Ground state of 15 particles with the Coulomb repulsion 1/r on a cone

15 identical classical particles lie on the cone z = 2ρ, ρ ≤ 1 (ρ is the distance from the z axis). Each of the 105 pairs adds v = 1/r, with r the straight-line distance. Enclose the lowest energy E₀ over all configurations.

Bounds, including the cost of any other n, are rounded outwards (lower ones down, upper ones up). Gaps come from the printed bounds.

The tangent in r² at r = 1.83 gives v ≥ 0.81967 − 0.081587r² (rounded outwards). All points lie in a ball of squared radius 1.5625, so Σ_pairs r² ≤ 351.5625, and E₀ ≥ 57.3. A regular 15-gon at ρ = 1 has the distances 0.416, 0.813, 1.176, 1.486, 1.732, 1.902, 1.989. Unrounded, they give v = 2.405, 1.229, 0.8507, 0.6728, 0.5774, 0.5257, 0.5028, so E₀ ≤ 101.5.

The best of 600 numerical descents (point group Cs), with its particles grouped by place on the meridian, and with distances and energies from the unrounded positions:
particles | ρ | z | azimuths φ (°) | nearest r | Σv within
1 | 0 | 0 | – | 0.488 | 0
1 | 0.218 | 0.436 | 54 | 0.488 | 0
1 | 0.426 | 0.852 | 234 | 0.767 | 0
2 | 0.554 | 1.108 | 123 345 | 0.849 | 0.964944
10 | 1 | 2 | 0 36 72 108 145 181 216 252 287 323 | 0.61 to 0.62 | 38.628482
Pairs between rows add 2.049958 (1 with 2), 1.049509 (1 with 3), 1.613965 (1 with 4), 4.472136 (1 with 5), 1.304014 (2 with 3), 2.356029 (2 with 4), 5.364812 (2 with 5), 2.354123 (3 with 4), 6.480669 (3 with 5), 14.635769 (4 with 5). The total, verified and rounded up, gives E₀ ≤ 81.2745.

Let K(x, x′) = Σ_m K_m(s, s′) cos m(φ − φ′), s being the place on the meridian. If each K_m is a positive semidefinite form in a few functions of s, then Σ_ij K, with i = j included, is a sum of squares. Subtracting it and sharing the one-body terms among the pairs gives E₀ ≥ 105 min [v − 2K(x, x′) + W(x) + W(x′)] with W = −K(x, x)/14. With functions adapted to the trial configuration above, a semidefinite program picks K at sampled positions, and the minimum is then bounded rigorously on small cells that cover all positions. Its dual, the relaxed optimum, is a pair distribution that no configuration need have. The table gives its (uncertified) particle count and mean z in zones cut midway between the rows above. Gaps are relative to 15a|v′(a)| = 24.4, with a = 0.614 the median nearest distance.
functions for m = 0, 1, … | relaxed optimum | lower bound | gap | seconds
4 2 1 | 2.52 at ≈0, 0.01 at 0.44, 0.37 at 0.7, 1.5 at 1.19, 10.6 at 2 | 72.73 | 35% | 3.8
5 3 2 1 1 | 1.58 at ≈0, 0.52 at 0.6, 1.7 at 0.86, 0.64 at 1.17, 10.56 at 1.99 | 78.84 | 10% | 4.2
7 5 3 3 2 1 1 | 1.19 at ≈0, 1.34 at 0.57, 0.24 at 0.88, 2.2 at 1.11, 10.03 at 2 | 80.805 | 1.9% | 5.4
10 8 6 5 4 3 2 2 1 1 | 1 at ≈0, 1.05 at 0.45, 0.91 at 0.85, 2.11 at 1.12, 9.93 at 2 | 81.2420 | 0.13% | 7.5
13 11 9 8 7 6 5 4 4 3 2 1 1 1 | 1 at ≈0, 1.02 at 0.44, 0.98 at 0.85, 2.03 at 1.11, 9.97 at 2 | 81.2444 | 0.12% | 10

A harmonic costs nothing on a thin ring where its own sum vanishes. On the trial's largest row, the unrounded angles give Σ_ij cos m(φ − φ′) = 0.003, 0.004, 0.001, 2×10⁻⁵, 0.0002, 1×10⁻⁵, 0.01, 0.05, 0.27, 99.14, 0.36, 0.17, 0.02 for m = 1 to 13. Most of the best kernel's gap of 0.0301 is lost in passing from sampled positions to whole cells.

The number n of particles with z < 1.5625 is 5 in the trial and 5.03 in the best kernel's relaxed optimum. Once n is fixed, pairs with two, one or no particles there can have separate minima. For n = 5 a new kernel gives 10 × 0.7549759 + 50 × 0.7736803 + 45 × 0.7785007 ≥ 81.2663. One more kernel is made for n = 0 to 4 together and one for n = 6 to 15 together (20 s in all), and each n takes the best bound from any kernel, the earlier ones included:
n | E, at least
0 to 2 | 83.1931
3 | 82.6121
4 | 81.8441
5 | 81.2663
6 | 81.5757
7 | 82.2479
8 to 15 | 82.9289
Every ground state thus has n = 5, and any other n costs at least 0.3 more. In all, 81.2663 ≤ E₀ ≤ 81.2745, a gap of 0.034% against the tangent's 98%.